Temple's bound by hand for the lowest S level of charges −1, −1, +2 with masses 2, 1, ∞

Particles 1, 2 and 3 have charges −1, −1, +2 and masses 2, 1, ∞, and move in continuous space. With ħ = 1,
H = p₁²/4 + p₂²/2 − 2/r₁ − 2/r₂ + 1/r₁₂,
where r₁ and r₂ are measured from particle 3.
The S sector has L = 0 and even parity. Its continuum starts at E∞ = −4, the 1s energy of the pair (1, 3). Enclose its lowest level E₁ with a single exponential, relative to the binding energy B = E∞ − E₁.

Bounds are rounded outwards (lower ones down, upper ones up). Gaps and the final percentages come from the printed numbers.

The next level. Removing the positive term 1/r₁₂ lowers the first levels to −6 (1s1s), −4.5 (1s2s) and −38/9 (1s3s). On 1s1s and 1s2s, r₁₂ has the matrix D ≈ [0.8565, −0.2595; −0.2595, 3.029], and by Cauchy–Schwarz 1/r₁₂ is at least the operator that is D⁻¹ on them and 0 elsewhere (Bazley's projection). Adding D⁻¹ to their energies gives [−4.8013, 0.1027; 0.1027, −4.1611], with eigenvalues −4.8174 and −4.1450. 1s3s and the higher states stay put, so, rounding down, E₂ ≥ −4.223. With no level in between, (H − E₁)(H + 4.223) ≥ 0, which is Temple's E₁ ≥ ⟨H⟩ − σ²/(−4.223 − ⟨H⟩) for a state with ⟨H⟩ < −4.223 and variance σ².

An uncorrelated function. Take φ = exp(−4r₁ − 0.5r₂), with θᵢ the angle at particle i:
Hφ/φ = −4.125 − 1.5/r₂ + 1/r₁₂.
Here ⟨1/r₂⟩ = 0.5 and ⟨1/r₁₂⟩ = 356/729, so ⟨H⟩ ≈ −4.12500 − 0.75000 + 0.48834 = −4.38666, which rounds up to −4.3866. Also ⟨1/r₁₂²⟩ = 2080/3969 − (8192/250047) ln(8) ≈ 0.4559, ⟨1/r₂²⟩ = 0.5 and ⟨1/(r₂r₁₂)⟩ = 34/81. The covariances of 1/r₂ and 1/r₁₂ are
[0.2500, 0.1756; 0.1756, 0.2174].
Weighted by the coefficients in Hφ/φ, the diagonal gives 0.563 + 0.217 and the cross terms −0.527, so σ² ≈ 0.253. Subtracting 0.253/0.1636 gives −5.934 ≤ E₁ ≤ −4.3866.

A correlated function. Take φ = exp(−4r₁ − 1.8r₂ + 0.4r₁₂):
Hφ/φ = −5.74 − 0.2/r₂ + 0.4/r₁₂ + 0.8 cos θ₁ + 0.72 cos θ₂.
Here ⟨1/r₂⟩ ≈ 1.448, ⟨1/r₁₂⟩ = 12726/10735, ⟨cos θ₁⟩ = 851/2147 and ⟨cos θ₂⟩ = 17020/19323, so ⟨H⟩ ≈ −5.7400 − 0.2896 + 0.4742 + 0.3171 + 0.6342 = −4.6041, which rounds up to −4.604. The covariances of 1/r₂, 1/r₁₂, cos θ₁ and cos θ₂ are
[2.235, 0.7724, 0.1931, −0.1744; 0.7724, 1.027, −0.04729, −0.1051; 0.1931, −0.04729, 0.2805, −0.02627; −0.1744, −0.1051, −0.02627, 0.05581].
Weighted by the coefficients in Hφ/φ, the diagonal gives 0.089 + 0.164 + 0.180 + 0.029 and the cross terms −0.256, so σ² ≈ 0.206. Subtracting 0.206/0.381 gives −5.145 ≤ E₁ ≤ −4.604.

For scale, a separate calculation with 126 Hylleraas terms gives −4.63091 ≤ E₁ ≤ −4.63078, whose upper end gives B ≈ 0.631. These are several choices of exp(−αr₁ − βr₂ + γr₁₂), some tuned on a coarse grid:
choice | α, β, γ | E₁ ≤ | σ² | E₁ ≥ | gap/B
hydrogenic | 4, 2, 0 | −4.3703 | 1.978 | −17.8 | 21
tuned for ⟨H⟩ at γ = 0 | 3.9, 1.2, 0 | −4.594 | 0.851 | −6.89 | 3.6
tuned for Temple at γ = 0 | 4, 0.5, 0 | −4.3866 | 0.253 | −5.934 | 2.5
tuned for ⟨H⟩ | 4, 1.5, 0.25 | −4.617 | 0.332 | −5.460 | 1.3
tuned for Temple | 4, 1.8, 0.4 | −4.604 | 0.206 | −5.145 | 0.86
exact cusps | 4, 2, 2/3 | −4.560 | 0.481 | −5.988 | 2.3

One more term, ψ = (1 + t f) exp(−4r₁ − 1.8r₂ + 0.4r₁₂), with t chosen for the lower bound:
f | t | E₁ ≤ | σ² | E₁ ≥ | gap/B
r₁₂² | −0.038 | −4.594 | 0.175 | −5.066 | 0.75
r₁r₂ cos θ₃ | 0.17 | −4.6149 | 0.1251 | −4.935 | 0.51
(r₁ − r₂)² | 0.02 | −4.608 | 0.1978 | −5.122 | 0.81
r₂² | 0.087 | −4.612 | 0.1909 | −5.103 | 0.78
The table leaves out f = r₁₂, r₁r₂, r₁, r₂ and (r₁₂ − r₂), each of which removes under 3% of the lower bound's error. For f = r₁r₂ cos θ₃, in Lehmann's form, E₁ ≥ −4.223 + ‖(H + 4.223)ψ‖²/⟨ψ|H + 4.223|ψ⟩ ≈ −4.223 − (0.35122 − 0.87042t + 2.4767t²)/(0.38107 + 0.10681t − 0.43989t²), which at t = 0.17 is at least −4.935.

Measured from −4.63078, that function's upper bound is 2.5% of B higher and its lower bound 48% lower, against 220% without repulsion. Bazley's small matrix itself gives E₁ ≥ −4.818, which is 30% lower, and so beats every Temple bound from these one- and two-term functions.